Casimir bounds for a Heisenberg magnet on an infinite decorated chain of four sites per cell

Site i has spin sᵢ and spin vector Sᵢ (ħ = 1). H is the sum of h over all shifts of the site numbers by multiples of 4. Enclose the ground-state energy per cell, e₀, for
  (a) h = 2S₁·S₂ + 2S₁·S₄ + 2S₃·S₄ + 2S₄·S₅ + S₄·S₆, with all spins 1/2
  (b) h = S₁·S₂ + S₁·S₄ + S₃·S₄ + S₄·S₅ + 2S₄·S₆, with all spins 1
  (c) h = S₁·S₂ + 2S₁·S₄ + 3S₃·S₄ + 2S₄·S₅ + 3S₄·S₆, with spin 1 on sites 1 and 3; 3/2 on sites 2 and 4

Bounds are rounded outwards (lower ones down, upper ones up). Percentages come from the rounded numbers as printed.

(a) Giving each term its own lowest eigenvalue, e₀ ≥ −27/4. Larger blocks can do better, and the addition of angular momenta solves some of them. Translates of a term count as the same term.

If the spins of two groups of sites add up to p ≥ q, the scalar product of their spin vectors is at least −q(p + 1). Allowing stars (a site with some of its neighbours), write h as the sum of the left sides in
  S₁·S₂ ≥ −(1/2)·(3/2) = −3/4
  S₃·S₄ ≥ −3/4
  S₅·(S₄ + S₆ + S₈) ≥ −(1/2)·(5/2) = −5/4
  S₄·(S₁ + S₃ + S₅ + S₆) ≥ −(1/2)·3 = −3/2
The shared terms add up: 1 + 1 = 2 for S₁·S₂, S₃·S₄, S₄·S₅, S₁·S₄. So e₀ ≥ −17/4 = −4.25.

Over all pairs of a group with total spin S, Σ Sᵢ·Sⱼ = [S(S+1) − Σ sᵢ(sᵢ+1)]/2. Allowing fully connected groups, write h as the sum of the left sides in
  S₃·S₄ ≥ −3/4
  S₁·(S₂ + S₄) ≥ −(1/2)·2 = −1
  S₄·(S₁ + S₃ + S₅) ≥ −5/4
  S₄·S₅ + S₄·S₆ + S₅·S₆ ≥ (3/4 − 3·(3/4))/2 = −3/4
Here 1 + 1 = 2 for S₃·S₄, S₁·S₂, S₁·S₄, S₄·S₅. So e₀ ≥ −15/4 = −3.75.

For an upper bound, take the state, repeated every four sites, with
  the singlets S₁·S₂ = S₃·S₄ = −3/4
A bond between separate factors of the state gives ⟨Sᵢᶻ⟩⟨Sⱼᶻ⟩. This gives ⟨h⟩ = 2·(−3/4) + 2·(−3/4) = −3.

Hence −3.75 ≤ e₀ ≤ −3, a gap of 25% of the trial energy's depth below the spectrum's mean (at 0). A ring of 12 sites gives −3.300 (uncertified).

(b) Term by term, e₀ ≥ −12.

Allowing stars, write h as the sum of the left sides in
  S₆·(S₄ + S₅) ≥ −1·3 = −3
  S₄·(S₁ + S₃ + S₅ + S₆) ≥ −1·5 = −5
Here 1 + 1 = 2 for S₄·S₆. So e₀ ≥ −8.

Allowing fully connected groups, write h as the sum of the left sides in
  S₄·(S₁ + S₃ + S₆) ≥ −1·4 = −4
  S₄·S₅ + S₄·S₆ + S₅·S₆ ≥ (0 − 3·2)/2 = −3
Here 1 + 1 = 2 for S₄·S₆. So e₀ ≥ −7.

For an upper bound, take the state, repeated every eight sites, with
  S₁ + S₃ + S₆ (spin 3) and S₄ coupled to spin 2 down, with scalar product −4 and ⟨S₁ᶻ⟩ = ⟨S₃ᶻ⟩ = ⟨S₆ᶻ⟩ = −8/9, ⟨S₄ᶻ⟩ = 2/3
  S₅ + S₇ + S₁₀ (spin 3) and S₈ coupled to spin 2 up, with scalar product −4 and ⟨S₅ᶻ⟩ = ⟨S₇ᶻ⟩ = ⟨S₁₀ᶻ⟩ = 8/9, ⟨S₈ᶻ⟩ = −2/3
In a group of sites at its largest spin p, Sᵢ acts as sᵢ/p times the group's spin, and an inner bond gives sᵢsⱼ. The moments follow from a rule: if spins p and q are coupled to total spin S with Sᶻ = S, the first has the mean z component [S(S+1) + p(p+1) − q(q+1)]/(2S + 2). Two cells give e₀ ≤ [(−8/9)·(8/9) − 4/3 − 4/3 + (2/3)·(8/9) + 2·(−4/3) + (8/9)·(−8/9) − 4/3 − 4/3 + (−2/3)·(−8/9) + 2·(−4/3)]/2 = −448/81 ≤ −5.5308.

Hence −7 ≤ e₀ ≤ −5.5308, a gap of 27% of the trial energy's depth below the spectrum's mean (at 0). A ring of 8 sites gives −5.884.

(c) Term by term, e₀ ≥ −125/4.

Allowing stars, write h as the sum of the left sides in
  S₃·S₄ ≥ −1·(5/2) = −5/2
  S₆·(S₄ + S₅) ≥ −(3/2)·(7/2) = −21/4
  2S₄·(S₁ + S₃ + S₅ + S₆) ≥ −2·(3/2)·(11/2) = −33/2
Here 1 + 2 = 3 for S₃·S₄, S₄·S₆. So e₀ ≥ −97/4 = −24.25.

Allowing fully connected groups, write h as the sum of the left sides in
  S₃·S₄ ≥ −5/2
  S₄·(S₁ + S₃ + S₆) ≥ −(3/2)·(9/2) = −27/4
  S₄·(S₁ + S₃ + S₅ + S₆) ≥ −(3/2)·(11/2) = −33/4
  S₄·S₅ + S₄·S₆ + S₅·S₆ ≥ (0 − 2·(15/4) − 2)/2 = −19/4
Here 1 + 1 + 1 = 3 for S₃·S₄, S₄·S₆; 1 + 1 = 2 for S₁·S₄, S₄·S₅. So e₀ ≥ −89/4 = −22.25.

For an upper bound, take the state, repeated every four sites, with
  S₁ + S₃ + S₆ (spin 7/2) and S₄ coupled to spin 2 up, with scalar product −27/4 and ⟨S₁ᶻ⟩ = ⟨S₃ᶻ⟩ = 6/7, ⟨S₄ᶻ⟩ = −1, ⟨S₆ᶻ⟩ = 9/7
This gives ⟨h⟩ = (6/7)·(9/7) + 2·(−27/14) + 3·(−27/14) + 2·(−1)·(6/7) + 3·(−81/28) = −3711/196 ≤ −18.9336.

Hence −22.25 ≤ e₀ ≤ −18.9336, a gap of 18% of the trial energy's depth below the spectrum's mean (at 0).